The monomer–dimer gas on the fluorite net with two types of bond

The infinite fluorite net has sites A, B and C in each cell (r₁,r₂,r₃). With a bare letter meaning cell 0, the bonds of type 1 are the translates of A–B, A–B(−1,0,0), A–B(0,−1,0), B–C, B–C(−1,0,0) and B–C(0,−1,0); those of type 2 are the translates of A–B(0,0,−1) and B–C(0,0,−1). Dimers cover bonds, no two sharing a site, with activity 3z on type 1 and z on type 2, where z = 1. Bound the pressure p = lim (ln Z)/N per site.

Bounds are rounded outwards (lower ones down, upper ones up), and the gaps between them come from the printed numbers.

By Heilmann–Lieb the matching polynomial's roots are real, with squares x ≤ 4×19 = 76, as a path continues along bonds of total weight at most 19. So p is the mean of g(x) = ½ ln(1 + x), whose derivatives alternate in sign. By Godsil, ⟨xᵏ⟩ counts closed walks of length 2k on the tree of self-avoiding paths, each outward step weighted by its activity over z.

From A or C, the paths of 1, 2, … steps weigh 10, 172, 1242, 20880, 143100, and the closed walks of 2, 4, … steps 10, 10² + 3×3×17 + 19 = 272, 10³ + 2×10×172 + 3×3×17² + 19² + 1242 = 8644, then 299024 and 10897000.
From B, the paths of 1, 2, … steps weigh 20, 144, 2484, 16848, 286200, and the closed walks of 2, 4, … steps 20, 20² + 6×3×7 + 2×9 = 544, 20³ + 2×20×144 + 6×3×7² + 2×9² + 2484 = 17288, then 598048 and 21794000.
With six rings of 4 bonds per cell, of total weight 270, the mean first departs from that on the tree of all non-reversing paths at k = 4: 1198256/3 − 8×270/3 = 1196096/3.

For k = 0, 1, …, the moments mₖ = ⟨xᵏ⟩ begin 1, 40/3, 1088/3, 34576/3, 1196096/3, 43588000/3, 1645088960/3, 63672929248/3. The means of (76 − x)xᵏ begin 188/3, 1952/3, 48112/3, 1431680/3, 47315296/3, 1667599040/3.

A Gauss, Radau or Lobatto rule replaces the spectrum by a few weighted nodes with the same moments up to order K, fixing none, one or both ends of x's range as nodes. The others are the roots of a polynomial that is orthogonal under the weight which vanishes at those ends. The rule integrates a Hermite interpolant of g, whose remainder has one sign, so rules with a node at 0 give lower bounds and the others upper bounds.
K = 1: Lobatto gives (47/57) g(0) + (10/57) g(76), so p ≥ 0.381.
   Gauss gives g(40/3), so p ≤ 1.332.
K = 2: Radau gives (26/51) g(0) + (25/51) g(136/5), so p ≥ 0.818.
   Radau gives 0.95504 g(488/47) + (104/2313) g(76) ≈ 1.1614 + 0.0977, so p ≤ 1.260.
K = 3: Lobatto gives 0.4772 g(0) + 0.51407 g(3007/122) + 0.008720 g(76) ≈ 0 + 0.8339 + 0.0189, so p ≥ 0.852.
   Gauss, from the roots of 104x² − 3763x + 12456, gives 0.6651 g(3.686) + 0.3349 g(32.50) ≈ 0.514 + 0.588, so p ≤ 1.102.
K = 4: Radau, from the roots of 173x² − 8876x + 91886, gives 0.3948 g(0) + 0.3998 g(14.39) + 0.2054 g(36.92) ≈ 0 + 0.546 + 0.373, so p ≥ 0.919.
   Radau, from the roots of 81793x² − 2738144x + 7498044, gives 0.6280 g(3.009) + 0.3696 g(30.47) + 0.002402 g(76) ≈ 0.4360 + 0.6374 + 0.0052, so p ≤ 1.079.
K = 5: Lobatto, from the roots of 208279x² − 10190308x + 98405338, gives 0.3846 g(0) + 0.3851 g(13.24) + 0.2299 g(35.69) + 0.0004213 g(76) ≈ 0 + 0.511 + 0.414 + 0.001, so p ≥ 0.926.
   Gauss, from the roots of 54421x³ − 3214732x² + 44195182x − 50613120, gives 0.49562 g(1.2579) + 0.347504 g(19.097) + 0.156873 g(38.716) ≈ 0.202 + 0.521 + 0.289, so p ≤ 1.012.

Gaps are relative to the last row's midpoint, p ≈ 0.952.
K | p ≥ | p ≤ | gap/p
6 | 0.941 | 1.002 | 6.4%
7 | 0.942 | 0.973 | 3.3%
8 | 0.946 | 0.968 | 2.3%
9 | 0.9469 | 0.9565 | 1.0%
These rules and 9 exact moments took 0.5 s. The Mayer series begins 20/3 − 272/3 + 17288/9 − 149512/3 ≈ −48000, with growing terms. At K = 8, knowing only x ≤ 152 gives p ≤ 0.971, and having no ceiling p ≤ 0.973, which multiply the gap by 1.1 and 1.2.

The covered share of the sites is ρ = ⟨zx/(1 + zx)⟩. Its derivatives in x alternate too, and the rules without the top node are Padé approximants. These are the first few.
ρ ≤ 40z/(3 + 40z) ≤ 0.9303
ρ ≥ 200z/(15 + 408z) ≥ 0.4728
ρ ≤ (4160z + 37368z²)/(312 + 11289z + 37368z²) ≤ 0.8481
ρ ≥ (6920z + 166816z²)/(519 + 26628z + 275658z²) ≥ 0.5737
K = 9 gives 0.613 ≤ ρ ≤ 0.646. The Bethe approximation, which ignores rings, gives p ≈ 0.9477, and that is not excluded by the bounds.